Testing a trial state with one node for a Coulomb-plus-linear potential in three dimensions

(a) A particle in three dimensions has H = −∇² + V with V = r/4 − 10/r (ħ²/2m = 1). E₀ < E₁ < … are its levels with angular momentum ℓ = 1. Writing ψ = rYf(r), with Y a spherical harmonic, makes f a radial function in 5 dimensions, with ∇²f = f″ + 4f′/r and weight r⁴. The state f = (r − 5/4)φ with φ = e^(−3r) has as many nodes as the eigenfunction of E₁, and mean energy C. Prove or refute the claim E₁ ≤ C.
(b) As in (a), with V = r − 10/r and f = (r − 7/6)φ.
(c) As in (a), with V = 9r − 10/r and f = (r − 5/6)φ.

Bounds are rounded outwards (lower ones down, upper ones up), and C is rounded towards E₁. Gaps and percentages come from the rounded numbers as printed.

(a) The variational principle covers the trial state only if it is orthogonal to the exact lowest state. Here f′/φ = 19/4 − 3r. Averaging over the normalized φ², ⟨rⁿ⁺¹⟩/⟨rⁿ⟩ = (n + 5)/6, so ⟨1/r⟩ = 3/2, ⟨r⟩ = 5/6, ⟨r²⟩ = 5/6 and ⟨r³⟩ = 35/36. Then
  norm = ⟨r² − 5r/2 + 25/16⟩ = 5/6 − 25/12 + 25/16 = 5/16
  kinetic = ⟨9r² − 57r/2 + 361/16⟩ = 15/2 − 95/4 + 361/16 = 101/16
  potential = ⟨r³/4 − 5r²/8 − 615r/64 + 25 − 125/(8r)⟩ = 35/144 − 25/48 − 1025/128 + 25 − 375/16 = −7745/1152
so C = (101/16 − 7745/1152)/(5/16) = −473/360 > −1.3139.

Let ξ = P exp(−∫W dr) have one node. States that vanish at ξ's node form a subspace of codimension one, on which Barta's argument works on each side, so E₁ ≥ inf U with U = Hξ/ξ = V + div W − W² + (2WP′ − ∇²P)/P and div W = W′ + 4W/r. W is chosen to cancel the pole, and primes mean d/dr. Take P = r − 9/8 and W = 16/9. Then
  2WP′ − ∇²P = 32/9 − 4/r = (32/(9r))(r − 9/8)
  V + div W − W² = r/4 − 256/81 − 26/(9r)
  U = r/4 − 256/81 + 2/(3r)
  r(U + 47/20) = r²/4 − 1313r/1620 + 2/3 = (1/4)(r − 13/8)² + 13r/6480 + 5/768 ≥ 0
so E₁ ≥ −47/20 = −2.35.

A second Ritz value is always an upper bound. Take φ = e^(−7r/4) and the orthogonal χ = (r − 10/7)φ. Matrix elements are taken as (g, Hh) = ∫(g′h′ + Vgh). Averaging over the normalized φ², ⟨rⁿ⁺¹⟩/⟨rⁿ⟩ = 2(n + 5)/7, so ⟨1/r⟩ = 7/8, ⟨r⟩ = 10/7, ⟨r²⟩ = 120/49 and ⟨r³⟩ = 240/49. Then
  (φ, Hφ) = ⟨r/4 + 49/16 − 10/r⟩ = 5/14 + 49/16 − 35/4 = −597/112
  (φ, Hχ) = ⟨r²/4 + 303r/112 − 129/8 + 100/(7r)⟩ = 30/49 + 1515/392 − 129/8 + 25/2 = 167/196
  (χ, Hχ) = ⟨r³/4 + 263r²/112 − 4261r/196 + 1143/28 − 1000/(49r)⟩ = 60/49 + 3945/686 − 21305/686 + 1143/28 − 125/7 = −219/196
  ‖χ‖² = ⟨r² − 20r/7 + 100/49⟩ = 120/49 − 200/49 + 100/49 = 20/49
The Ritz values solve (E + 597/112)(E + 219/80) = 27889/15680, so E₀ ≤ −2259/560 − √((363/280)² + 27889/15680) < −5.8938 and E₁ ≤ −2259/560 + √((363/280)² + 27889/15680) < −2.1739. That is less than C, so the claim is true here.

So −2.3500 ≤ E₁ ≤ −2.1739, a gap of 4.6% of the spacing E₁ − E₀ (3.82). Numerically (uncertified) E₁ ≈ −2.18086. On the same scale the lower bound misses it by 4.4%, and the upper by 0.18%.

(b) Here f′/φ = 9/2 − 3r. Averaging over the normalized φ², ⟨rⁿ⁺¹⟩/⟨rⁿ⟩ = (n + 5)/6, so ⟨1/r⟩ = 3/2, ⟨r⟩ = 5/6, ⟨r²⟩ = 5/6 and ⟨r³⟩ = 35/36. Then
  norm = ⟨r² − 7r/3 + 49/36⟩ = 5/6 − 35/18 + 49/36 = 1/4
  kinetic = ⟨9r² − 27r + 81/4⟩ = 15/2 − 45/2 + 81/4 = 21/4
  potential = ⟨r³ − 7r²/3 − 311r/36 + 70/3 − 245/(18r)⟩ = 35/36 − 35/18 − 1555/216 + 70/3 − 245/12 = −1135/216
so C = (21/4 − 1135/216)/(1/4) = −1/54 > −0.019.

The Coulomb potential V₀ = −12/r has levels eₙ = −36/(n + 2)². Since
  r(V − V₀ − 14/5) = r² − 14r/5 + 2 = (r − 7/5)² + 1/25 ≥ 0
min–max gives E₁ ≥ −4 + 14/5 = −6/5.

Take φ = r^(1/3) e^(−7r/3) and the orthogonal χ = (r − 17/14)φ. Averaging over the normalized φ², ⟨rⁿ⁺¹⟩/⟨rⁿ⟩ = (3n + 17)/14, so ⟨1/r²⟩ = 14/11, ⟨1/r⟩ = 1, ⟨r⟩ = 17/14, ⟨r²⟩ = 85/49 and ⟨r³⟩ = 1955/686. Then
  (φ, Hφ) = ⟨r + 49/9 − 104/(9r) + 1/(9r²)⟩ = 17/14 + 49/9 − 104/9 + 14/99 = −2197/462
  (φ, Hχ) = ⟨r² + 533r/126 − 41/2 + 304/(21r) − 17/(126r²)⟩ = 85/49 + 9061/1764 − 41/2 + 304/21 − 17/99 = 1457/2156
  (χ, Hχ) = ⟨r³ + 190r²/63 − 49339r/1764 + 1219/28 − 7990/(441r) + 289/(1764r²)⟩ = 1955/686 + 16150/3087 − 838763/24696 + 1219/28 − 7990/441 + 289/1386 = −7719/30184
  ‖χ‖² = ⟨r² − 17r/7 + 289/196⟩ = 85/49 − 289/98 + 289/196 = 51/196
The Ritz values solve (E + 2197/462)(E + 2573/2618) = 2122849/1209516, so E₀ ≤ −11267/3927 − √((14815/7854)² + 2122849/1209516) < −5.174 and E₁ ≤ −11267/3927 + √((14815/7854)² + 2122849/1209516) < −0.564. That is less than C, so the claim is true here.

So −1.200 ≤ E₁ ≤ −0.564, a gap of 14% of the spacing E₁ − E₀ (4.69). Numerically (uncertified) E₁ ≈ −0.5975. On the same scale the lower bound misses it by 13%, and the upper by 0.71%.

(c) Here f′/φ = 7/2 − 3r. Averaging over the normalized φ², ⟨rⁿ⁺¹⟩/⟨rⁿ⟩ = (n + 5)/6, so ⟨1/r⟩ = 3/2, ⟨r⟩ = 5/6, ⟨r²⟩ = 5/6 and ⟨r³⟩ = 35/36. Then
  norm = ⟨r² − 5r/3 + 25/36⟩ = 5/6 − 25/18 + 25/36 = 5/36
  kinetic = ⟨9r² − 21r + 49/4⟩ = 15/2 − 35/2 + 49/4 = 9/4
  potential = ⟨9r³ − 15r² − 15r/4 + 50/3 − 125/(18r)⟩ = 35/4 − 25/2 − 25/8 + 50/3 − 125/12 = −5/8
so C = (9/4 − 5/8)/(5/36) = 117/10 = 11.7.

Let ξ = P exp(−∫W dr) have one node. States that vanish at ξ's node form a subspace of codimension one, on which Barta's argument works on each side, so E₁ ≥ inf U with U = Hξ/ξ = V + div W − W² + (2WP′ − ∇²P)/P and div W = W′ + 4W/r. W is chosen to cancel the pole, and primes mean d/dr. Take P = r − 2/3 and W = 3. Then
  2WP′ − ∇²P = 6 − 4/r = (6/r)(r − 2/3)
  V + div W − W² = 9r − 9 + 2/r
  U = 9r − 9 + 8/r
  r(U − 63/8) = 9r² − 135r/8 + 8 = 9(r − 15/16)² + 23/256 ≥ 0
so E₁ ≥ 63/8 > 7.87.

Take φ = r e^(−4r) and the orthogonal χ = (r − 7/8)φ. Averaging over the normalized φ², ⟨rⁿ⁺¹⟩/⟨rⁿ⟩ = (n + 7)/8, so ⟨1/r²⟩ = 32/15, ⟨1/r⟩ = 4/3, ⟨r⟩ = 7/8, ⟨r²⟩ = 7/8 and ⟨r³⟩ = 63/64. Then
  (φ, Hφ) = ⟨9r + 16 − 18/r + 1/r²⟩ = 63/8 + 16 − 24 + 32/15 = 241/120
  (φ, Hχ) = ⟨9r² + 65r/8 − 36 + 71/(4r) − 7/(8r²)⟩ = 63/8 + 455/64 − 36 + 71/3 − 28/15 = 251/320
  (χ, Hχ) = ⟨9r³ + r²/4 − 3015r/64 + 219/4 − 553/(32r) + 49/(64r²)⟩ = 567/64 + 7/32 − 21105/512 + 219/4 − 553/24 + 49/30 = 9209/7680
  ‖χ‖² = ⟨r² − 7r/4 + 49/64⟩ = 7/8 − 49/32 + 49/64 = 7/64
The Ritz values solve (E − 241/120)(E − 9209/840) = 63001/11200, so E₀ ≤ 227/35 − √((3761/840)² + 63001/11200) < 1.42 and E₁ ≤ 227/35 + √((3761/840)² + 63001/11200) < 11.56. That is less than C, so the claim is true here.

So 7.87 ≤ E₁ ≤ 11.56, a gap of 36% of the spacing E₁ − E₀ (10.3). Numerically (uncertified) E₁ ≈ 11.335. On the same scale the lower bound misses it by 34%, and the upper by 2.2%.